A donor in a flat parabolic dot and a perpendicular magnetic field

The confinement has ω_x = 0.25 and ω_y = 2, and B = 1 lies along z. In effective atomic units and without spin, H = ½(p + A)² + 0.03125x² + 2y² − 1/r, with A = (−(8/9)y, (1/9)x). Enclose E, the lowest level with even parity under (x, y) → (−x, −y), in the 2D continuum.

Bounds, including intermediate ones, are rounded outwards (lower ones down, upper ones up). Gaps and percentages come from the printed numbers.

Expanded, H = H₀ − 1/r with H₀ = ½p² + (97/2592)x² + (194/81)y² + (1/9)x p_y − (8/9)y p_x. Its normal modes have Ω⁴ − 5.0625Ω² + 0.25 = 0, or Ω = 0.2233 and 2.239. So its spectrum in the sector starts at E₀ ≈ 1.231.

By the diamagnetic inequality, 0.465(p + A)² − 1/r ≥ −2/0.93. The rest of H is at least 0.299, so E ≥ −1.852. Giving 0.415p² to the attraction puts its level n = 1/2 at −2/0.83. Then H₀ − 0.415p² has Ω⁴ − 1.025Ω² + 9.149e-6 = 0, or Ω = 0.002988 and 1.012, so it's at least 0.507. Together, E ≥ −1.903. From above, the trial function e^(−λr) with n, m = 1/2, 0 has ⟨H⟩ ≈ 0.5λ² − 2λ + 1.824/λ², and λ = 2.3 gives E ≤ −1.610.

To prove E ≥ ε, show that H − ε has no negative eigenvalue. For a share t of the kinetic energy, write H − ε = [t(p² + λ²)/2 − 1/r] + W. The bracket is diagonal in the Sturmians, which are Coulomb functions with the common exponent λ and ⟨1/r⟩ = 1. Its entries are tλn − 1, with n = radial nodes + |m| + ½, so only the first few are negative. If W ≥ 0, then W ≥ WP(PWP)⁻¹PW for any projector P (Aronszajn), and with P on a few Sturmians that leaves a finite matrix. For one function φ, with w = ⟨s, Wφ⟩ on each Sturmian s, the determinant changes sign, so that one negative eigenvalue is lifted, if ⟨φ, Wφ⟩ + Σw²/(tλn − 1) < 0. Sturmians left out of a table have w = 0.

Take t = 0.74, λ = 2.5 and ε = −1.697. Then H₀ − 0.37p² has Ω⁴ − 1.4624Ω² + 0.0032392 = 0, or Ω = 0.047099 and 1.2084, so it's at least 0.62774. That is at least ε + tλ²/2 = 0.6155, so W ≥ 0. For the single Sturmian φ with n, m = 1/2, 0,
  Wφ = [0.325/r − 1.428 + (97/2592)x² + (194/81)y² + (1/9)x p_y − (8/9)y p_x]φ.
The table has each operator's element between s and φ at λ = 1. By scaling, w is their sum with the weights −1.428/2.5 = −0.5712, (97/2592)/2.5³ ≈ 0.0023951, (194/81)/2.5³ ≈ 0.15328, (1/9)/2.5 ≈ 0.044444 and (−8/9)/2.5 ≈ −0.35556, plus 0.325 for s = φ.
s (n, m) | overlap | x² | y² | x p_y | y p_x | w | tλn − 1 | w²/(tλn − 1)
1/2, 0 | 1/2 | 3/8 | 3/8 | 0 | 0 | 0.09778 | −0.075 | −0.1275
3/2, 0 | −1/2 | −9/8 | −9/8 | 0 | 0 | 0.1105 | 1.775 | 0.006879
5/2, 0 | 0 | 9/8 | 9/8 | 0 | 0 | 0.1751 | 3.625 | 0.008458
5/2, 2 | 0 | 5√6/16 | −5√6/16 | √6/8 | √6/8 | −0.2108 | 3.625 | 0.01226
5/2, −2 | 0 | 5√6/16 | −5√6/16 | −√6/8 | −√6/8 | −0.02024 | 3.625 | 1.1e-4
7/2, 0 | 0 | −3/8 | −3/8 | 0 | 0 | −0.05838 | 5.475 | 6.2e-4
7/2, 2 | 0 | −√30/16 | √30/16 | 0 | 0 | 0.05165 | 5.475 | 4.9e-4
7/2, −2 | 0 | −√30/16 | √30/16 | 0 | 0 | 0.05165 | 5.475 | 4.9e-4
The last column and ⟨φ, Wφ⟩ = 0.09778 add up to −4.1e-4 < 0. That lifts the bracket's only negative entry, so E ≥ −1.697.

A mixture φ = Σ c·s does better, at t = 0.74, λ = 2.5 and ε = −1.69. Then H₀ − 0.37p² has Ω⁴ − 1.4624Ω² + 0.0032392 = 0, or Ω = 0.047099 and 1.2084, so it's at least 0.62774. That covers ε + tλ²/2 = 0.6225. With ⟨X⟩ for ⟨s, Xφ⟩ at λ = 2.5,
  w = ⟨s, Wφ⟩ = 0.65·n·c − 1.435⟨1⟩ + (97/2592)⟨x²⟩ + (194/81)⟨y²⟩ + (1/9)⟨x p_y⟩ − (8/9)⟨y p_x⟩.
s (n, m) | c | ⟨1⟩ | ⟨x²⟩ | ⟨y²⟩ | ⟨x p_y⟩ | ⟨y p_x⟩ | w | tλn − 1 | w²/(tλn − 1)
1/2, 0 | 15 | 2.8000 | 0.28800 | 0.28800 | 0 | 0 | 1.5576 | −0.075 | −32.348
3/2, 0 | 1 | −2.4000 | −0.76800 | −0.76800 | 0 | 0 | 2.5509 | 1.775 | 3.6660
5/2, 0 | 0 | −0.40000 | 0.57600 | 0.57600 | 0 | 0 | 1.9751 | 3.625 | 1.0761
5/2, 2 | 0 | 0 | 0.48990 | −0.48990 | 1.5922 | 1.5922 | −2.3934 | 3.625 | 1.5802
5/2, −2 | 0 | 0 | 0.4898979 | −0.4898979 | −1.592168 | −1.592168 | 0.083351 | 3.625 | 0.00192
7/2, 2 | 0 | 0 | −0.08763561 | 0.08763561 | 0.2738613 | 0.2738613 | −0.0063901 | 5.475 | 7.46e-6
7/2, −2 | 0 | 0 | −0.087636 | 0.087636 | −0.27386 | −0.27386 | 0.41962 | 5.475 | 0.0322
9/2, 0 | 0 | 0 | −0.096000 | −0.096000 | 0 | 0 | −0.23352 | 7.325 | 0.00744
9/2, 2 | 0 | 0 | −0.075895 | 0.075895 | 0 | 0 | 0.17893 | 7.325 | 0.00437
9/2, −2 | 0 | 0 | −0.075895 | 0.075895 | 0 | 0 | 0.17893 | 7.325 | 0.00437
Here Σ cw = 25.91 and the last column sums to −25.98. Their total is negative, so E ≥ −1.69.

Now P takes all Sturmians with n ≤ N. The upper bound is Rayleigh–Ritz's in the same shells, with its own λ, and both are checked in interval arithmetic.
N | functions | λ | t | lower | upper | gap/binding | seconds, given λ
1/2 | 1 | 2.6 | 0.7 | −1.692 | −1.610 | 0.028 | 0.03
3/2 | 2 | 2.3 | 0.829 | −1.6841 | −1.635 | 0.017 | 0.03
5/2 | 5 | 2.8 | 0.621 | −1.6807 | −1.6746 | 0.0021 | 0.02
9/2 | 13 | 2.8 | 0.621 | −1.67923 | −1.67857 | 2.3e-4 | 0.04
13/2 | 25 | 4 | 0.335 | −1.678913 | −1.678844 | 2.4e-5 | 0.05
19/2 | 50 | 4 | 0.3353 | −1.6788721 | −1.6788699 | 7.6e-7 | 0.07
With E₀ ≈ 1.23110723, the binding energy obeys 2.9099771 ≤ E₀ − E ≤ 2.9099794, and relative gaps use its lower end. The earlier lower bounds fall short of the best upper one by 5.9% (diamagnetic inequality), 7.7% (shared kinetic energy), 0.62% (one-function projection) and 0.38% (mixture).

Perturbation theory from −2 adds 0.4561 at first order, and −0.2297 (|m| = 0) and −0.1437 (|m| = 2) at second order. Its total, −1.917, is below the best lower bound by 8.2% of the binding energy.

Keeping only the lowest angular momenta, at N = 13/2 and the same λ, with t searched afresh:
max abs(m) | its weight in ψ at N = 19/2 (uncertified) | lower | upper
0 | 0.9940 | −1.695 | −1.643
2 | 0.0058 | −1.67954 | −1.6775
4 | 1.4e-4 | −1.678951 | −1.678781

The best Ritz function's moments (uncertified), with the first trial's in brackets, are ⟨1/r⟩ ≈ 4.43 (4.60), ⟨x²⟩ ≈ 0.152 (0.142), ⟨y²⟩ ≈ 0.115 (0.142) and ⟨L_z⟩ ≈ 0.0116 (0).

Varying a factor on the confining frequencies:
factor | E₀ | binding at least | at most
0.3 | 0.6032 | 2.5280 | 2.5281
0.7 | 0.9328 | 2.7396 | 2.7398
1 | 1.231 | 2.9099 | 2.9100
1.4 | 1.652 | 3.1254 | 3.1256

The sector's lowest level of H + gy² is concave in g, and its slope is the mean ⟨y²⟩. So the chords between lower bounds at ±g and E ≤ −1.6788699 enclose that mean.
g | lower at g | lower at −g | mean ≥ | ≤
0.009 | −1.6778377 | −1.6799082 | 0.11468 | 0.11537
0.0009 | −1.6787688 | −1.6789762 | 0.1123 | 0.1182
0.00009 | −1.6788619 | −1.6788831 | 0.088 | 0.147